Casimir bounds for a Heisenberg magnet on a graph of seven sites and eleven bonds

Site i has spin sᵢ and spin vector Sᵢ (ħ = 1). Enclose the lowest eigenvalue E₀ of
  (a) H = S₁·S₂ + 4S₁·S₃ + 4S₁·S₄ + 4S₂·S₃ + 4S₂·S₄ + S₃·S₄ + 4S₃·S₅ + S₄·S₅ + S₄·S₆ + 4S₅·S₇ + 4S₆·S₇, with all spins 1/2
  (b) H = S₁·S₂ + 2S₁·S₃ + 2S₁·S₄ + 2S₂·S₃ + 2S₂·S₄ + 2S₃·S₄ + S₃·S₅ + S₄·S₅ + 2S₄·S₆ + 2S₅·S₇ + 2S₆·S₇, with all spins 1/2

Bounds are rounded outwards (lower ones down, upper ones up). Percentages come from the rounded numbers as printed.

(a) Giving each term its own lowest eigenvalue, E₀ ≥ −24. Larger blocks can do better, and the addition of angular momenta solves some of them.

If the spins of two groups of sites add up to p ≥ q, the scalar product of their spin vectors is at least −q(p + 1). Allowing stars (a site with some of its neighbours), write H as the sum of the left sides in
  (1/2)S₆·S₇ ≥ −(1/2)·(1/2)·(3/2) = −3/8
  (1/2)S₁·(S₂ + S₃ + S₄) ≥ −(1/2)·(1/2)·(5/2) = −5/8
  (1/2)S₂·(S₁ + S₃ + S₄) ≥ −5/8
  (7/2)S₃·(S₁ + S₂ + S₅) ≥ −(7/2)·(1/2)·(5/2) = −35/8
  (5/2)S₄·(S₁ + S₂) ≥ −(5/2)·(1/2)·2 = −5/2
  S₄·(S₁ + S₂ + S₃ + S₅ + S₆) ≥ −(1/2)·(7/2) = −7/4
  (1/2)S₅·(S₃ + S₇) ≥ −(1/2)·(1/2)·2 = −1/2
  (7/2)S₇·(S₅ + S₆) ≥ −(7/2)·(1/2)·2 = −7/2
The shared terms add up: 1/2 + 7/2 = 4 for S₆·S₇, S₁·S₃, S₂·S₃, S₅·S₇; 1/2 + 1/2 = 1 for S₁·S₂; 1/2 + 5/2 + 1 = 4 for S₁·S₄, S₂·S₄; 7/2 + 1/2 = 4 for S₃·S₅. So E₀ ≥ −57/4 = −14.25.

Over all pairs of a group with total spin S, Σ Sᵢ·Sⱼ = [S(S+1) − Σ sᵢ(sᵢ+1)]/2. Allowing fully connected groups, write H as the sum of the left sides in
  (11/3)S₃·(S₁ + S₂ + S₅) ≥ −(11/3)·(1/2)·(5/2) = −55/12
  (5/3)S₄·(S₁ + S₂) ≥ −(5/3)·(1/2)·2 = −5/3
  (1/3)S₄·(S₁ + S₂ + S₆) ≥ −(1/3)·(1/2)·(5/2) = −5/12
  (2/3)S₄·(S₁ + S₂ + S₅ + S₆) ≥ −(2/3)·(1/2)·3 = −1
  4S₇·(S₅ + S₆) ≥ −4·(1/2)·2 = −4
  S₁·S₂ + S₁·S₄ + S₂·S₄ ≥ (3/4 − 3·(3/4))/2 = −3/4
  (1/3)[S₁·S₃ + S₁·S₄ + S₃·S₄] ≥ (1/3)(3/4 − 3·(3/4))/2 = −1/4
  (1/3)[S₂·S₃ + S₂·S₄ + S₃·S₄] ≥ −1/4
  (1/3)[S₃·S₄ + S₃·S₅ + S₄·S₅] ≥ −1/4
Here 11/3 + 1/3 = 4 for S₁·S₃, S₂·S₃, S₃·S₅; 5/3 + 1/3 + 2/3 + 1 + 1/3 = 4 for S₁·S₄, S₂·S₄; 1/3 + 2/3 = 1 for S₄·S₆; 2/3 + 1/3 = 1 for S₄·S₅; 1/3 + 1/3 + 1/3 = 1 for S₃·S₄. So E₀ ≥ −79/6 ≥ −13.1667. Allowing bipartite blocks (two groups with every bond between them) gains nothing.

For an upper bound, take 3a − 3b + 2c − 2d, where a = (1,3)(2,4)(6,7), b = (1,4)(3,5)(6,7), c = (1,4)(2,3)(5,7), d = (2,3)(4,5)(6,7) are products of singlets (↑↓ − ↓↑)/√2, with the free spin up. Between two of them, Sᵢ·Sⱼ is −3/4 or 3/4 times the overlap if their bonds link i to j in an odd or even number of steps, and otherwise 0. So
  ⟨a|H|a⟩ = (3/4)(−4 − 4 − 4) = −9
  ⟨a|b⟩ = −1/4, ⟨a|H|b⟩ = (−3/16)(1 − 4 − 4 − 4 − 4 + 1 − 4 − 1 − 4) = 69/16
  ⟨a|c⟩ = 1/4, ⟨a|H|c⟩ = (3/16)(1 − 4 − 4 − 4 − 4 + 1 − 4 − 4) = −33/8
  ⟨a|d⟩ = −1/4, ⟨a|H|d⟩ = (−3/16)(1 − 4 − 4 − 4 − 4 + 1 − 4 − 1 − 4) = 69/16
  ⟨b|H|b⟩ = (3/4)(−4 − 4 − 4) = −9
  ⟨b|c⟩ = −1/4, ⟨b|H|c⟩ = (−3/16)(−4 − 4 − 4 − 4 − 4) = 15/4
  ⟨b|d⟩ = 1/4, ⟨b|H|d⟩ = (3/16)(1 − 4 − 4 − 4 − 4 + 1 − 4 − 1 − 4) = −69/16
  ⟨c|H|c⟩ = (3/4)(−4 − 4 − 4) = −9
  ⟨c|d⟩ = −1/4, ⟨c|H|d⟩ = (−3/16)(−4 − 4 − 1 − 1 − 4 − 4) = 27/8
  ⟨d|H|d⟩ = (3/4)(−4 − 1 − 4) = −27/4
and ⟨H⟩ = [9·(−9) − 18·(69/16) + 12·(−33/8) − 12·(69/16) + 9·(−9) − 12·(15/4) + 12·(−69/16) + 4·(−9) − 8·(27/8) + 4·(−27/4)]/[9 − 18·(−1/4) + 12·(1/4) − 12·(−1/4) + 9 − 12·(−1/4) + 12·(1/4) + 4 − 8·(−1/4) + 4] = −4221/356 ≤ −11.8567.

Hence −13.1667 ≤ E₀ ≤ −11.8567, a gap of 11% of the trial energy's depth below the spectrum's mean (at 0). Numerically (uncertified) E₀ ≈ −12.3721, so the lower bound has 61% of the slack.

(b) Term by term, E₀ ≥ −57/4.

Allowing stars, write H as the sum of the left sides in
  (1/2)S₄·S₆ ≥ −3/8
  (1/2)S₁·(S₂ + S₃ + S₄) ≥ −5/8
  (1/2)S₂·(S₁ + S₃ + S₄) ≥ −5/8
  (1/2)S₃·(S₁ + S₂) ≥ −1/2
  S₃·(S₁ + S₂ + S₄ + S₅) ≥ −(1/2)·3 = −3/2
  (1/2)S₄·(S₁ + S₂ + S₆) ≥ −5/8
  S₄·(S₁ + S₂ + S₃ + S₅ + S₆) ≥ −7/4
  2S₇·(S₅ + S₆) ≥ −2·(1/2)·2 = −2
Here 1/2 + 1/2 + 1 = 2 for S₄·S₆, S₁·S₃, S₁·S₄, S₂·S₃, S₂·S₄; 1/2 + 1/2 = 1 for S₁·S₂; 1 + 1 = 2 for S₃·S₄. So E₀ ≥ −8.

Allowing fully connected groups, write H as the sum of the left sides in
  S₄·(S₁ + S₂ + S₅ + S₆) ≥ −3/2
  S₅·(S₃ + S₇) ≥ −(1/2)·2 = −1
  S₆·(S₄ + S₇) ≥ −1
  S₇·(S₅ + S₆) ≥ −1
  S₁·S₂ + S₁·S₃ + S₂·S₃ ≥ −3/4
  S₁·S₃ + S₁·S₄ + S₃·S₄ ≥ −3/4
  S₂·S₃ + S₂·S₄ + S₃·S₄ ≥ −3/4
Here 1 + 1 = 2 for S₁·S₄, S₂·S₄, S₄·S₆, S₅·S₇, S₆·S₇, S₁·S₃, S₂·S₃, S₃·S₄. So E₀ ≥ −27/4 = −6.75. Allowing bipartite blocks gains nothing.

For an upper bound, take 5a − 5b − 3c − 2d, where a = (1,3)(2,4)(5,7), b = (1,3)(4,5)(6,7), c = (1,3)(2,7)(5,6), d = (1,2)(3,4)(6,7). So
  ⟨a|H|a⟩ = (3/4)(−2 − 2 − 2) = −9/2
  ⟨a|b⟩ = −1/4, ⟨a|H|b⟩ = (−3/16)(−2 − 2 − 1 − 2 − 2 − 2) = 33/16
  ⟨a|c⟩ = 1/4, ⟨a|H|c⟩ = (3/16)(−2 − 2 − 1 + 2 − 2 + 2) = −9/16
  ⟨a|d⟩ = 1/4, ⟨a|H|d⟩ = (3/16)(−1 − 2 + 2 + 2 − 2 − 2 − 2 − 2) = −21/16
  ⟨b|H|b⟩ = (3/4)(−2 − 1 − 2) = −15/4
  ⟨b|c⟩ = −1/4, ⟨b|H|c⟩ = (−3/16)(−2 + 2 − 1 + 2 + 2 − 2) = −3/16
  ⟨b|d⟩ = −1/4, ⟨b|H|d⟩ = (−3/16)(−1 − 2 + 2 + 2 − 2 − 2 + 1 − 1 − 2) = 15/16
  ⟨c|H|c⟩ = (3/4)(−2) = −3/2
  ⟨c|d⟩ = −1/8, ⟨c|H|d⟩ = (−3/32)(−1 − 2 + 2 + 2 − 2 − 2 − 1 + 1 − 2 + 2 − 2) = 15/32
  ⟨d|H|d⟩ = (3/4)(−1 − 2 − 2) = −15/4
and ⟨H⟩ = [25·(−9/2) − 50·(33/16) − 30·(−9/16) − 20·(−21/16) + 25·(−15/4) + 30·(−3/16) + 20·(15/16) + 9·(−3/2) + 12·(15/32) + 4·(−15/4)]/[25 − 50·(−1/4) − 30·(1/4) − 20·(1/4) + 25 + 30·(−1/4) + 20·(−1/4) + 9 + 12·(−1/8) + 4] = −276/49 ≤ −5.6326.

Hence −6.75 ≤ E₀ ≤ −5.6326, a gap of 20% of the trial energy's depth below the spectrum's mean (at 0). Numerically E₀ ≈ −5.9430, so the lower bound has 72% of the slack.